Bose–Hubbard model on the hexagonal diamond lattice at fixed chemical potential: moment bootstrap

Each site of the infinite hexagonal diamond lattice (puckered honeycomb layers, joined by axial bonds) holds any number of bosons, n = b†b. A site has 3 layer bonds and 1 axial bond.
H = −Σ_layer (b_i†b_j + h.c.) − 3 Σ_axial (b_i†b_j + h.c.) + 4 Σ n_i(n_i − 1) − 2 Σ n_i.
Bound e, the lowest energy per site over all particle numbers.

Bounds and proved ranges are rounded outwards (lower ends down, upper ends up). Gaps come from the rounded bounds.

For a first lower bound, dropping (b_i − b_j)†(b_i − b_j) ≥ 0 from every bond leaves 4n(n − 1) − 8n on each site. For n = 0, 1, 2, … this convex function starts 0, −8, −8, 0, so e ≥ −8.

Trial states give the upper bounds −5.474 from a mean-field product with ⟨n⟩ = 1.27 and |⟨b⟩| = 1.06; −5.617 from a product of clusters of 4 sites.

The bootstrap works with the moments of a large periodic lattice's ground state, which stays a ground state when averaged over the space group, complex conjugation and the global phase. Let 1 be a neighbour of site 0 across a layer bond and 2 be a neighbour across an axial bond, and average over the choices. Then
e = −2⟨n⟩ + 4⟨b†²b²⟩ − 3⟨b₀†b₁⟩ − 3⟨b₀†b₂⟩.
Minimizing this under constraints that the ground state obeys gives a lower bound. For any operators O, the matrix ⟨O†O′⟩ is positive (positivity), and ⟨[H, O]⟩ = 0 (stationarity). As no O can lower the energy, the matrix G(O, O′) = ½⟨O†[H, O′] + O′†[H, O]⟩ is positive too (stability). For example,
G(b, b) = 2⟨n⟩ − 8⟨b†²b²⟩ + 3⟨b₀†b₁⟩ + 3⟨b₀†b₂⟩
G(b†, b†) = −2 + 14⟨n⟩ + 8⟨b†²b²⟩ − 3⟨b₀†b₁⟩ − 3⟨b₀†b₂⟩
G(n, n) = 3⟨b₀†b₁⟩ + 3⟨b₀†b₂⟩
G(b², b²) = −4⟨b†²b²⟩ − 16⟨b†³b³⟩ + 6⟨b₀†²b₀b₁⟩ + 6⟨b₀†²b₀b₂⟩
G(b†b², b†b²) = −6⟨b†²b²⟩ − 22⟨b†³b³⟩ − 8⟨b†⁴b⁴⟩ + 6⟨b₀†²b₀b₁⟩ + 6⟨b₀†²b₀b₂⟩ + 3⟨b₀†³b₀²b₁⟩ + 3⟨b₀†³b₀²b₂⟩
G(b†², b†²) = 8 + 112⟨n⟩ + 100⟨b†²b²⟩ + 16⟨b†³b³⟩ − 12⟨b₀†b₁⟩ − 12⟨b₀†b₂⟩ − 6⟨b₀†²b₀b₁⟩ − 6⟨b₀†²b₀b₂⟩
G(b, b†b²) = −6⟨b†²b²⟩ − 8⟨b†³b³⟩ + 3⟨b₀†²b₀b₁⟩ + 3⟨b₀†²b₀b₂⟩

The first rung is positivity for the operators 1, b₀², b₀³, and b, b† and n on site 0 and its 4 neighbours. Later rungs add stationarity and stability, which grow with the moments in use, and these groups of operators with their adjoints (not counting any that the first rung has):
hops (8 operators): b_i†b_j, n_j on bonds at site 0
far (24 operators): b within two steps
two-step (36 operators): b_i†b_k for two-step paths that contain site 0
cubics (42 operators): b_i, n_i b_i, n_i b_j, b_i†b_j² on the hops' bonds
pairs (17 operators): b_i², b_i b_j there
quartics (25 operators): b_i†²b_i², b_i†²b_i b_j, n_i n_j there
integers: ⟨O†(n₀ − m)(n₀ − m − 1)O′⟩ is positive, for m = 0…3 and O of degree 2 or less
Each dual certificate is checked in interval arithmetic. Its residual is controlled by a priori bounds ⟨b†ᵏbᵏ⟩ ≤ 2.0, 2.0, 2.2, 2.8, … for k = 1, 2, …, which follow from G(bᵏ, bᵏ) ≥ 0.

Each row keeps the earlier constraints. Where there was a choice, the first column shows the gap that each candidate would leave, and the best was taken. Gaps to −5.617 are relative to the size of the best trial state's hopping energy, which is 6.77.
gap if added | added | moments | largest matrix | e ≥ | gap | seconds (other candidates excluded)
– | first rung | 11 | 6 | −9.001 | 50% | 0.03
– | stationarity and stability | 22 | 6 | −9.001 | 50% | 0.03
hops 11%, far 50%, two-step 26%, cubics 15%, pairs 50%, quartics 39%, integers 35% | hops | 87 | 14 | −6.365 | 11% | 0.07
far 11%, two-step 8.1%, cubics 7.1%, pairs 8.7%, quartics 6.5%, integers 11% | quartics | 193 | 39 | −6.054 | 6.5% | 0.2
far 6.4%, two-step 4.4%, cubics 5.9%, pairs 6.5%, integers 6.2% | two-step | 325 | 75 | −5.914 | 4.4% | 0.4
far 4.1%, cubics 3.9%, pairs 4.3%, integers 4.4% | cubics | 551 | 75 | −5.882 | 3.9% | 1
far 3.0%, pairs 3.9%, integers 3.9% | far | 740 | 75 | −5.821 | 3.0% | 2
pairs 3.0%, integers 3.0% | integers | 754 | 75 | −5.820 | 3.0% | 3
– | pairs | 754 | 75 | −5.820 | 3.0% | 3
The last rung has 89 stationarity equations. Its gap is 6.1%* without quartics, 6.1% without stability, 4.1% without two-step, 4.0% without cubics, 3.9% without far, 3.8% without hops, 3.1% without stationarity and still 3.0% without integers or without pairs. An asterisk means that the solver stalled short of the optimum, and the entry is the best that was certified with those constraints or some of them.

Some optimal moments of the first and last rungs follow. They are uncertified, and quantities at an optimum use their unrounded values. Extremizing a moment on the last rung, with the energy held below the best trial state's, proves a range for it. A dash marks a first-rung moment that isn't in e.
moment | first rung | last rung | proved range
⟨n⟩ | 1.50 | 1.30 | 1.18 to 1.39
⟨b†²b²⟩ | 0.75 | 0.92 | 0.71 to 1.09
⟨b₀†b₁⟩ | 1.50 | 1.12 | 0.94 to 1.20
⟨b₀†b₂⟩ | 1.50 | 1.19 | 1.04 to 1.27
⟨n₀n₁⟩ | – | 1.62 | 1.34 to 1.86
⟨b†³b³⟩ | – | 0.32 | 0.19 to 0.41
At the last optimum, G(b, b†b²)² ≤ G(b, b) G(b†b², b†b²) reads 1.46² ≤ 2.14 × 3.39. The density is strictly between 1 and 2, which excludes a Mott insulator of integer filling. In all, −5.820 ≤ e ≤ −5.617. Fitted to the last rung's moments, the operator A ≈ b₀ + 0.56n₀b₀ − 0.13 Σ_layer b_j − 0.94 Σ_axial b_j + 0.019n₀ Σ_layer b_j + 0.01n₀ Σ_axial b_j + 0.037 Σ_layer n_j b_j − 0.42 Σ_axial n_j b_j has ⟨A†A⟩ = 0.0014 before rounding, against 1.3 for its first term alone, so its square is a nearly tight constraint.

With stationarity, stability, hops, quartics and two-step added, at other chemical potentials:
coefficient of Σ n | e ≥ | trial state's e | ⟨n⟩
2 | −1.81 | −1.57 | 0.50 to 0.90
0 | −3.59 | −3.32 | 0.75 to 1.17
−4 | −8.78 | −8.44 | 1.28 to 1.70
−6 | −12.17 | −11.79 | 1.55 to 1.97